A few dressed operators in place of all of T1 and T2: 9 electrons in 7 orbitals of the radical [SiH2]S

The radical H₃SSi (SMILES [SiH2]S). Bond lengths in Å: Si–S 2.15; S–H5 1.33. We keep 9 electrons in 7 localized ROHF/cc-pVDZ orbitals of the doublet, and freeze the other 24. Filled in the mean field: 1 = σ(S–H5), 2 = σ(Si–S), 3 = sp(S), 4 = p(S). Half filled: 5 = sp(Si). Empty: 6 = σ*(Si–S), 7 = σ*(S–H5).

H = Σ h_pq E_pq + ½ Σ (pq|rs)(E_pq E_rs − δ_qr E_ps), where E_pq = a_p†a_q + b_p†b_q, and a and b annihilate up and down electrons. Our bounds are for this finite model, defined by these rounded integrals, with h_pq = h_qp, (pq|rs) = (qp|rs) = (rs|pq) and all others zero. Repulsion integrals under 15 were replaced by their mean field. All energies are in millihartree.
h11 = −3704, h22 = −3669, h33 = −3646, h44 = −3357, h55 = −2146, h66 = −2540, h77 = −2921, h12 = −166, h13 = −202, h14 = 2, h15 = 21, h16 = 36, h17 = −315, h23 = −232, h25 = 140, h26 = 411, h27 = −56, h35 = −14, h36 = 83, h37 = −105, h45 = −141, h56 = −258, h57 = −4, h67 = −23
(11|11) = 628, (11|22) = 362, (11|33) = 368, (11|44) = 386, (11|55) = 206, (11|66) = 285, (11|77) = 544, (22|22) = 555, (22|33) = 367, (22|44) = 399, (22|55) = 287, (22|66) = 397, (22|77) = 352, (33|33) = 567, (33|44) = 433, (33|55) = 199, (33|66) = 303, (33|77) = 384, (44|44) = 445, (44|55) = 219, (44|66) = 310, (44|77) = 373, (55|55) = 407, (55|66) = 305, (55|77) = 200, (66|66) = 355, (66|77) = 279, (77|77) = 527
(12|12) = 18, (13|13) = 21, (14|14) = 25, (17|17) = 129, (23|23) = 24, (24|24) = 38, (25|25) = 15, (26|26) = 74, (27|27) = 17, (34|34) = 69, (36|36) = 28, (37|37) = 44, (47|47) = 19, (56|56) = 26
(11|12) = 29, (11|13) = 34, (11|15) = −23, (11|17) = −45, (11|25) = −18, (11|26) = −66, (11|27) = 25, (11|37) = 61, (11|45) = 28, (11|56) = 34, (22|12) = 15, (22|16) = −18, (22|17) = 60, (22|23) = 37, (22|25) = −21, (22|26) = −34, (22|27) = 19, (22|36) = −46, (22|56) = 38, (33|17) = 85, (33|25) = −31, (33|26) = −86, (33|27) = −16, (33|35) = 36, (33|36) = 16, (33|37) = −17, (33|45) = 39, (33|56) = 35, (33|67) = 21, (44|13) = 16, (44|17) = 65, (44|23) = 24, (44|25) = −24, (44|26) = −68, (44|45) = 33, (44|56) = 31, (55|25) = 28, (55|26) = 43, (55|35) = −23, (55|36) = −22, (55|45) = −27, (66|17) = 41, (66|23) = 15, (66|36) = −26, (77|12) = 16, (77|13) = 17, (77|15) = −18, (77|17) = −55, (77|25) = −19, (77|26) = −65, (77|27) = 15, (77|37) = 39, (77|45) = 27, (77|56) = 31
(12|27) = 15, (13|37) = 26, (14|34) = 18, (14|47) = 18, (17|26) = −25, (23|26) = −15, (23|36) = −21, (23|37) = −18, (24|34) = 26, (25|26) = 21, (26|45) = −20, (36|37) = 16

Can we bound the energy E of the lowest doublet to within 0.3 with a few well-chosen sums of cubic operators? The variational 2-RDM (two-electron reduced density matrix) lower bound, or bootstrap, is a semidefinite program. Its unknowns are the one- and two-body moments (expectation values), and it minimizes ⟨H⟩ under conditions that the true state meets. The moments that it finds, the minimizer, need not be those of any state. They can be taken real, and averaged over spin rotations. For an open shell, averaging over rotations makes the program smaller but the bound weaker. We start with the sum rules ⟨N⟩ = 9, ⟨E_pq N⟩ = 9⟨E_pq⟩ and ⟨S²⟩ = ¾, and with ⟨O†O⟩ ≥ 0 for every O that removes two electrons (the P condition), adds two (Q) or moves one (G). The three-index conditions T1 and T2 are large, so we impose them only on a few chosen operators, such as eigenvectors of their matrices at the current minimizer. Each can give a separate inequality, or a row of a small matrix, which covers their combinations too. At each step we try further conditions, shortlist them by their results, and from that list keep the cheapest that meets the target, or else the cheapest that gains at least three quarters as much as the best.

For orbital 1, say, α1 = a1†a1, β1 = b1†b1, α1′ = 1 − α1, n1 = E11, m1 = 2 − n1, q1 = n1 − 1, S1 is its spin, and z1, s1 and d1 project on zero, single and double occupation. A configuration lists the number of electrons in each orbital. The upper bound comes from a truncated configuration-interaction (CI) trial state, here multireference CISD (up to two electrons moved from 2222100 or 0222102), at −18048.028. Its main configurations, with their weights rounded down, are 2222100 98.2%, 0222102 0.86%, 2022120 0.36%, 2121210 0.09%, 1122111 0.08%, 2202102 0.06%. We build several such states with the help of full CI, which is affordable here, and pick one with a small error. Full CI also guides the search, by showing how much is left to gain. Numbers are computed in floating point unless they are called proved. Proved bounds are rounded outwards. Unproved energies and gains can be off by 1 in their last digit, as we round them so that they add up. Working uses the printed numbers, an expectation value given without working uses the unrounded moments, and a 0 may be a small number rounded.

Step 1. P, Q and G give −18049.904, which leaves a gap of 1.876. We show a few of the moments, rounded, in units of 10⁻⁴. We mostly pick ones that differ a lot from the trial state's, or that a test below depends on.
moment | meaning | trial state | minimizer
q5 | excess electrons in sp(Si) | 17 | 34
m2n7 | holes in σ(Si–S) times electrons in σ*(S–H5) | 17 | 115
n6n7 | electrons in σ*(Si–S) times electrons in σ*(S–H5) | 14 | 148
q5n6 | excess electrons in sp(Si) times electrons in σ*(Si–S) | 15 | −34
S5·S7 | spin correlation of sp(Si) and σ*(S–H5) | 0 | 24
E62² | a pair from σ(Si–S) to σ*(Si–S) | −1210 | −1282
E62E54 | electrons from σ(Si–S) to σ*(Si–S) and from p(S) to sp(Si) | 438 | 610
Against the trial state, the minimizer changes the terms of H that move no electrons by +3.66. Among the others, it saves most on moving two electrons from σ(Si–S) and p(S) to sp(Si) and σ*(Si–S) (−0.69), then a pair from σ(Si–S) to σ*(Si–S) (−0.53), then a pair from sp(S) to σ*(S–H5) (−0.49).

Erdahl's T1 condition is ⟨O†O + OO†⟩ ≥ 0 for any sum O of products of three annihilators. The three-body terms cancel. T2 is like T1, but for products of a creator followed by two annihilators.
We count one eigenvector for each spin multiplet, and mark the quartets with a star. T1's lowest eigenvalues are −36, −30, −25, −17, −16, −13, −12, −10*, −9.8. T2's lowest eigenvalues are −50, −46, −40, −38, −37, −36, −34, −33, −30. The lowest eigenvector of T2 begins 0.39 b6†b6b2 + 0.28 a6†a6b2 + 0.27 a7†b7a5 + 0.27 a5†a5b2 + 0.27 b5†b5b2. These terms carry 45% of its weight, and on their own give ⟨O†O + OO†⟩ = 785, so the small terms are what makes it negative.

To find the numbered tests, we scan thousands of simple three-index inequalities at the minimizer, and pick a few that it breaks, favouring short ones with a large estimated gain.

(1) This tests the amplitude for moving an electron from σ(Si–S) to σ*(Si–S) with the T1 operators u = a5b5a6 and v = a2a5b5, writing (u,v) for ⟨u†v + vu†⟩.
(u,u) = ⟨α5β5α6 + α5′β5′α6′⟩ = ⟨½ − ½ q5 − ½ s5 + ½ q5n6⟩ = 5000 − ½(34) − ½(9957) + ½(−34) = −12.5, which is already impossible
(v,v) = ⟨α2α5β5 + α2′α5′β5′⟩ = ⟨½ + ½ q5 − ½ s5 − ½ m2q5⟩ = 5000 + ½(34) − ½(9957) − ½(−23) = 50
(u,v) = ⟨−a6†a2 + a6†a2α5 + a6†a2β5⟩ = ⟨½ E62q5⟩ = ½(−16) = −8
For O = 4u + v, (O,O) = 16(−12.5) + 50 + 8(−8) = −214, which is impossible. The trial state gives 116. Mixing in 214/330 ≈ 65% of the trial state would repair it, so alone it can close at most that much of the gap.

T2′ extends T2 by letting each of its two squares add its own single annihilators, on any of the same orbitals, to O. Three sets in braces give the orbitals for each of O's three factors. Eigenvectors halfway to the trial state are taken at the mean of its moments and the minimizer's.
A condition's cost is its number of Lagrange multipliers: one for an equation or inequality, and r(r + 1)/2 for each spin block with r rows, which makes 3724 for P, Q and G. Its gain is the rise in the bound when we add it and solve again.
To search for good orbitals for a type of condition, we estimate the gains of many choices, solve with up to three of the most promising, and list the best. Other candidates may just take the orbitals of a numbered test. In all we solve with 12 conditions, and list 11.
condition | cost | gain
lowest T2 eigenvector | 1 | 0.195
(1) alone | 1 | 0.067
7 lowest T1 eigenvectors as separate inequalities | 7 | 0.211
7 lowest T2 eigenvectors as separate inequalities | 7 | 0.233
14 lowest T1 eigenvectors as separate inequalities | 14 | 0.215
7 lowest T1 eigenvectors halfway to the trial state as one matrix | 22 | 0.568
7 lowest T1 eigenvectors as one matrix | 28 | 0.447
7 lowest T2 eigenvectors as one matrix | 28 | 0.352
7 lowest T2 eigenvectors halfway to the trial state as one matrix | 28 | 0.477
T1 on {5}{2,6}{2,3,4,5} | 106 | 0.373
T2′ on the commutators [H, a_p] | 231 | 0.000
We keep the 7 lowest T1 eigenvectors halfway to the trial state as one matrix, and the gap falls to 1.308.

Step 2.
moment | meaning | trial state | minimizer
n6n7 | electrons in σ*(Si–S) times electrons in σ*(S–H5) | 14 | 83
S1·S5 | spin correlation of σ(S–H5) and sp(Si) | 0 | 24
S5·S6 | spin correlation of sp(Si) and σ*(Si–S) | 0 | 12
E65m5 | an electron from sp(Si) to σ*(Si–S), times holes in sp(Si) | 48 | 31
E52E64 | electrons from σ(Si–S) to sp(Si) and from p(S) to σ*(Si–S) | −232 | −340

T1's lowest eigenvalues are −29, −17, −12, −11, −8.7, −7.4, −6.0, −5.0*, −4.8. T2's lowest eigenvalues are −37, −29, −22, −21, −20, −19, −17, −17, −15. The lowest eigenvector of T2 begins 0.72 a1†a5b1 − 0.36 a1†b5a1 + 0.36 b1†b5b1 − 0.15 a1†a5b3 − 0.12 a3†a5b1. These terms carry 81% of its weight, and on their own give ⟨O†O + OO†⟩ = −20.

(2) This tests the amplitude for moving an electron from sp(Si) to σ*(Si–S) with the T1 operators u = a2b5a6, v = a2a5b5 and w = a2a5b6.
(u,u) = ⟨α2β5α6 + α2′β5′α6′⟩ = ⟨¼ m2 + ¼ n6 − ¼ m2q5 − ¼ m2n6 + ¼ q5n6 − ⅓ S2·S5 + ⅓ S2·S6 − ⅓ S5·S6⟩ = 2
(v,v) = ⟨α2α5β5 + α2′α5′β5′⟩ = ⟨½ + ½ q5 − ½ s5 − ½ m2q5⟩ = 24
(w,w) = ⟨α2α5β6 + α2′α5′β6′⟩ = ⟨¼ m2 + ¼ n6 − ¼ m2q5 − ¼ m2n6 + ¼ q5n6 + ⅓ S2·S5 − ⅓ S2·S6 − ⅓ S5·S6⟩ = 10
(u,v) = ⟨a6†a5α2′ − a6†a5β5⟩ = ⟨−½ E65 + ½ E65m5 + ⅙ E65m2 + ⅙ E62E25⟩ = −11
(u,w) = ⟨−a5†b6†b5a6⟩ = ⟨⅔ S5·S6⟩ = 8
(v,w) = ⟨−b6†b5α2′ + b6†b5α5⟩ = ⟨½ E65 − ½ E65m5 − ⅓ E65m2 + ⅙ E62E25⟩ = 7
For O = 2u + v − w, (O,O) = 4(2) + 24 + 10 + 4(−11) − 4(8) − 2(7) = −48, which is impossible. The trial state gives 34.

We solve with 11 conditions, and list 10.
condition | cost | gain
lowest T2 eigenvector | 1 | 0.023
7 lowest T1 eigenvectors as separate inequalities | 7 | 0.146
7 lowest T2 eigenvectors as separate inequalities | 7 | 0.137
T1 on {2}{5}{5,6} | 7 | 0.030
7 lowest T1 eigenvectors as one matrix | 28 | 0.208
7 lowest T1 eigenvectors halfway to the trial state as one matrix | 28 | 0.276
7 lowest T2 eigenvectors as one matrix | 28 | 0.162
7 lowest T2 eigenvectors halfway to the trial state as one matrix | 28 | 0.245
7 lowest T1 eigenvectors in one matrix with those kept | 92 | 0.307
T1 on {5}{5,6,7}{1,2,4,5} | 174 | 0.092
We keep the 7 lowest T1 eigenvectors halfway to the trial state as one matrix, and the gap falls to 1.032.

Step 3.
moment | meaning | trial state | minimizer
m2n6 | holes in σ(Si–S) times electrons in σ*(Si–S) | 182 | 202
m3n6 | holes in sp(S) times electrons in σ*(Si–S) | 26 | 48
n6n7 | electrons in σ*(Si–S) times electrons in σ*(S–H5) | 14 | 55
S5·S7 | spin correlation of sp(Si) and σ*(S–H5) | 0 | 7
E74² | a pair from p(S) to σ*(S–H5) | −280 | −468

T1's lowest eigenvalues are −9.6, −7.5, −6.6, −6.2, −5.1, −4.8, −4.1, −3.6, −3.1*. T2's lowest eigenvalues are −21, −16, −15, −14, −13, −12, −11, −10, −9.9. The lowest eigenvector of T2 begins 0.59 a7†b7a5 − 0.30 a7†a7b5 + 0.29 b7†b7b5 − 0.25 a7†b7a6 − 0.17 a7†b7a2. These terms carry 61% of its weight, and on their own give ⟨O†O + OO†⟩ = −4.

(3) This tests the amplitude for moving an electron from σ(Si–S) to sp(Si) with the T1 operators u = a2a3a6 and v = a3a5a6.
(u,u) = ⟨α2α3α6 + α2′α3′α6′⟩ = ⟨½ n6 + ¼ m2m3 − ¼ m2n6 − ¼ m3n6 + ⅓ S2·S3 + ⅓ S2·S6 + ⅓ S3·S6⟩ = ½(131) + ¼(11) − ¼(202) − ¼(48) + ⅓(−2) + ⅓(−18) + ⅓(−1) = −1.25, which is already impossible
(v,v) = ⟨α3α5α6 + α3′α5′α6′⟩ = ⟨¼ m3 + ¼ n6 − ¼ m3q5 − ¼ m3n6 + ¼ q5n6 + ⅓ S3·S5 + ⅓ S3·S6 + ⅓ S5·S6⟩ = ¼(45) + ¼(131) − ¼(7) − ¼(48) + ¼(17) + ⅓(1) + ⅓(−1) + ⅓(−1) ≈ 34
(u,v) = ⟨a5†a2α3′ − a5†a2α6⟩ = ⟨⅙ E52m3 − ⅙ E52n6 + ⅙ E53E32 + ⅙ E62E56⟩ = ⅙(−12) − ⅙(8) + ⅙(−6) + ⅙(−6) ≈ −5.3
For O = 7u + v, (O,O) = 49(−1.25) + 34 + 14(−5.3) ≈ −101, which is impossible. The trial state gives 67. So alone it can close at most 101/168 ≈ 60% of the gap.

We solve with 12 conditions, and list 10.
condition | cost | gain
lowest T1 eigenvector | 1 | 0.012
lowest T2 eigenvector | 1 | 0.013
(3) alone | 1 | 0.005
7 lowest T1 eigenvectors as separate inequalities | 7 | 0.039
7 lowest T2 eigenvectors as separate inequalities | 7 | 0.067
7 lowest T1 eigenvectors as one matrix | 28 | 0.085
7 lowest T2 eigenvectors as one matrix | 28 | 0.087
T1 on {2,4}{2,5}{5,6} | 88 | 0.011
14 lowest T2 eigenvectors as one matrix | 105 | 0.142
7 lowest T1 eigenvectors in one matrix with those kept | 211 | 0.168
We keep the 14 lowest T2 eigenvectors as one matrix, and the gap falls to 0.890.

Step 4.
moment | meaning | trial state | minimizer
d7 | σ*(S–H5) doubly occupied | 101 | 106
n6n7 | electrons in σ*(Si–S) times electrons in σ*(S–H5) | 14 | 36
S1·S5 | spin correlation of σ(S–H5) and sp(Si) | 0 | 7
E74² | a pair from p(S) to σ*(S–H5) | −280 | −445
E62E54 | electrons from σ(Si–S) to σ*(Si–S) and from p(S) to sp(Si) | 438 | 506
Against the trial state, the minimizer changes the terms of H that move no electrons by +1.75. Among the others, it saves most on moving a pair from p(S) to σ*(S–H5) (−0.31), then two electrons from σ(Si–S) and p(S) to sp(Si) and σ*(Si–S) (−0.27), then two electrons from σ(S–H5) and σ(Si–S) to σ*(Si–S) and σ*(S–H5) (−0.22).

T1's lowest eigenvalues are −7.4, −4.4, −4.3, −3.6, −2.7, −2.7, −1.9, −1.6*, −1.5. T2's lowest eigenvalues are −16, −11, −9.4, −8.4, −8.0, −7.2, −6.7, −6.6, −6.3. The lowest eigenvector of T2 begins 0.59 a1†a5b1 − 0.31 a1†b5a1 + 0.28 b1†b5b1 − 0.23 a1†a2b1 − 0.21 a2†b5a5. These terms carry 62% of its weight, and on their own give ⟨O†O + OO†⟩ = 7.

(4) This tests the spins and occupations of σ(S–H5), sp(Si) and σ*(S–H5) with the T2 operators u = b1†a1b5, v = b7†b5a7 and w = b3†a3b5.
(u,u) = ⟨α1β1′β5 + α1′β1β5′⟩ = ⟨½ m1 − z1 − ⅔ S1·S5⟩ = ½(194) − 88 − ⅔(7) ≈ 4.3
(v,v) = ⟨β5α7β7′ + β5′α7′β7⟩ = ⟨½ n7 − d7 − ⅔ S5·S7⟩ = ½(223) − 106 − ⅔(3) = 3.5
(w,w) = ⟨α3β3′β5 + α3′β3β5′⟩ = ⟨½ m3 − z3 − ⅔ S3·S5⟩ = ½(43) − 18 − ⅔(0) = 3.5
(u,v) = ⟨a1†b7†b1a7⟩ = ⟨−⅔ S1·S7⟩ = −⅔(−7) ≈ 4.7
(u,w) = ⟨−a1†b3†b1a3⟩ = ⟨⅔ S1·S3⟩ = ⅔(−3) = −2
(v,w) = ⟨a3†b7†b3a7⟩ = ⟨−⅔ S3·S7⟩ = −⅔(0) = 0
For O = 2u − 2v + w, (O,O) = 4(4.3) + 4(3.5) + 3.5 − 8(4.7) + 4(−2) − 4(0) = −10.9, which is impossible. The trial state gives 15.3. So alone it can close at most 10.9/26.2 ≈ 42% of the gap.

We solve with 12 conditions, and list 10.
condition | cost | gain
lowest T1 eigenvector | 1 | 0.007
(4) alone | 1 | 0.002
7 lowest T1 eigenvectors as separate inequalities | 7 | 0.039
7 lowest T2 eigenvectors as separate inequalities | 7 | 0.051
7 lowest T1 eigenvectors as one matrix | 28 | 0.077
7 lowest T2 eigenvectors as one matrix | 28 | 0.069
T1 on {2,5}{2,6}{3,5} | 88 | 0.002
14 lowest T2 eigenvectors as one matrix | 105 | 0.130
7 lowest T1 eigenvectors in one matrix with those kept | 211 | 0.143
7 lowest T2 eigenvectors in one matrix with those kept | 231 | 0.113
We keep the 14 lowest T2 eigenvectors as one matrix, and the gap falls to 0.760.

Step 5.
moment | meaning | trial state | minimizer
m2n7 | holes in σ(Si–S) times electrons in σ*(S–H5) | 17 | 34
n6n7 | electrons in σ*(Si–S) times electrons in σ*(S–H5) | 14 | 34
S5·S6 | spin correlation of sp(Si) and σ*(Si–S) | 0 | 4
E74² | a pair from p(S) to σ*(S–H5) | −280 | −375
E71E62 | electrons from σ(S–H5) to σ*(S–H5) and from σ(Si–S) to σ*(Si–S) | 586 | 629

T1's lowest eigenvalues are −4.3, −3.5, −2.9, −2.5, −2.2, −2.0, −1.6, −1.1, −1.1. T2's lowest eigenvalues are −10, −6.7, −6.2, −6.1, −5.9, −5.3, −5.2, −4.9, −4.9. The lowest eigenvector of T2 begins 0.56 a1†a5b1 + 0.28 b1†b5b1 − 0.28 a1†b5a1 + 0.20 a2†b5a5 − 0.18 a3†a5b1. These terms carry 54% of its weight, and on their own give ⟨O†O + OO†⟩ = 2.

condition | cost | gain
7 lowest T1 eigenvectors as separate inequalities | 7 | 0.025
7 lowest T2 eigenvectors as separate inequalities | 7 | 0.040
7 lowest T1 eigenvectors halfway to the trial state as one matrix | 22 | 0.046
7 lowest T1 eigenvectors as one matrix | 28 | 0.053
7 lowest T2 eigenvectors as one matrix | 28 | 0.046
7 lowest T2 eigenvectors halfway to the trial state as one matrix | 28 | 0.082
7 lowest T1 eigenvectors in one matrix with those kept | 211 | 0.098
7 lowest T2 eigenvectors in one matrix with those kept | 630 | 0.139
We keep the 7 lowest T2 eigenvectors in one matrix with those kept, and the gap falls to 0.621.

Step 6.
moment | meaning | trial state | minimizer
n6 | electrons in σ*(Si–S) | 115 | 123
n6n7 | electrons in σ*(Si–S) times electrons in σ*(S–H5) | 14 | 29
S5·S6 | spin correlation of sp(Si) and σ*(Si–S) | 0 | 4
E62E54 | electrons from σ(Si–S) to σ*(Si–S) and from p(S) to sp(Si) | 438 | 474
E71E62 | electrons from σ(S–H5) to σ*(S–H5) and from σ(Si–S) to σ*(Si–S) | 586 | 619

T1's lowest eigenvalues are −3.4, −2.1, −1.8, −1.2, −0.9, −0.6, −0.4*, −0.2. T2's lowest eigenvalues are −4.3, −3.7, −3.5, −3.4, −3.2, −3.1, −2.9, −2.8, −2.8. The lowest eigenvector of T2 begins 0.36 a6†b6a5 − 0.27 b1†b6b4 − 0.24 a1†a6b4 − 0.22 a6†b6a6 + 0.21 b6†b6b5. These terms carry 35% of its weight, and on their own give ⟨O†O + OO†⟩ = 5.

condition | cost | gain
lowest T1 eigenvector | 1 | 0.021
7 lowest T1 eigenvectors as separate inequalities | 7 | 0.038
7 lowest T2 eigenvectors as separate inequalities | 7 | 0.045
14 lowest T2 eigenvectors as separate inequalities | 14 | 0.053
7 lowest T1 eigenvectors as one matrix | 22 | 0.049
7 lowest T2 eigenvectors as one matrix | 28 | 0.058
7 lowest T1 eigenvectors in one matrix with those kept | 193 | 0.080
7 lowest T2 eigenvectors in one matrix with those kept | 903 | 0.092
We keep the 7 lowest T1 eigenvectors in one matrix with those kept, and the gap falls to 0.541.

We stop here, at our limit of six steps.

These six additions cost 1083, and fall short of the target. Leaving out each addition in turn would lose 0.000, 0.000, 0.000, 0.000, 0.134 and 0.080. For comparison, P, Q and G would leave 0.715 with all of T1 at a cost of 6958, or 0.097 with all of T2′ at a cost of 74781.

For the member of the multiplet with Sz = S, which S₊ annihilates, instead of the average over rotations, P, Q and G alone would cost 10675 and leave an energy gap of 0.994.

For the conditions that we kept, the Lagrange multipliers write H as a constant plus terms with nonnegative expectation values (a sum-of-squares certificate, too long to print). Rounding them and the trial state, checking in exact arithmetic and rounding the result outwards proves −18048.570 ≤ E ≤ −18048.028.
Evaluating the certificate in the trial state shows where the remaining gap is, rounded so as to add up: 0.005 in P, 0.115 in Q, 0.146 in G, 0.193 in step 5's addition and 0.082 in step 6's addition. The other conditions have under 0.001 each. Full CI gives −18048.090, so 0.062 of the gap is the trial state's own error.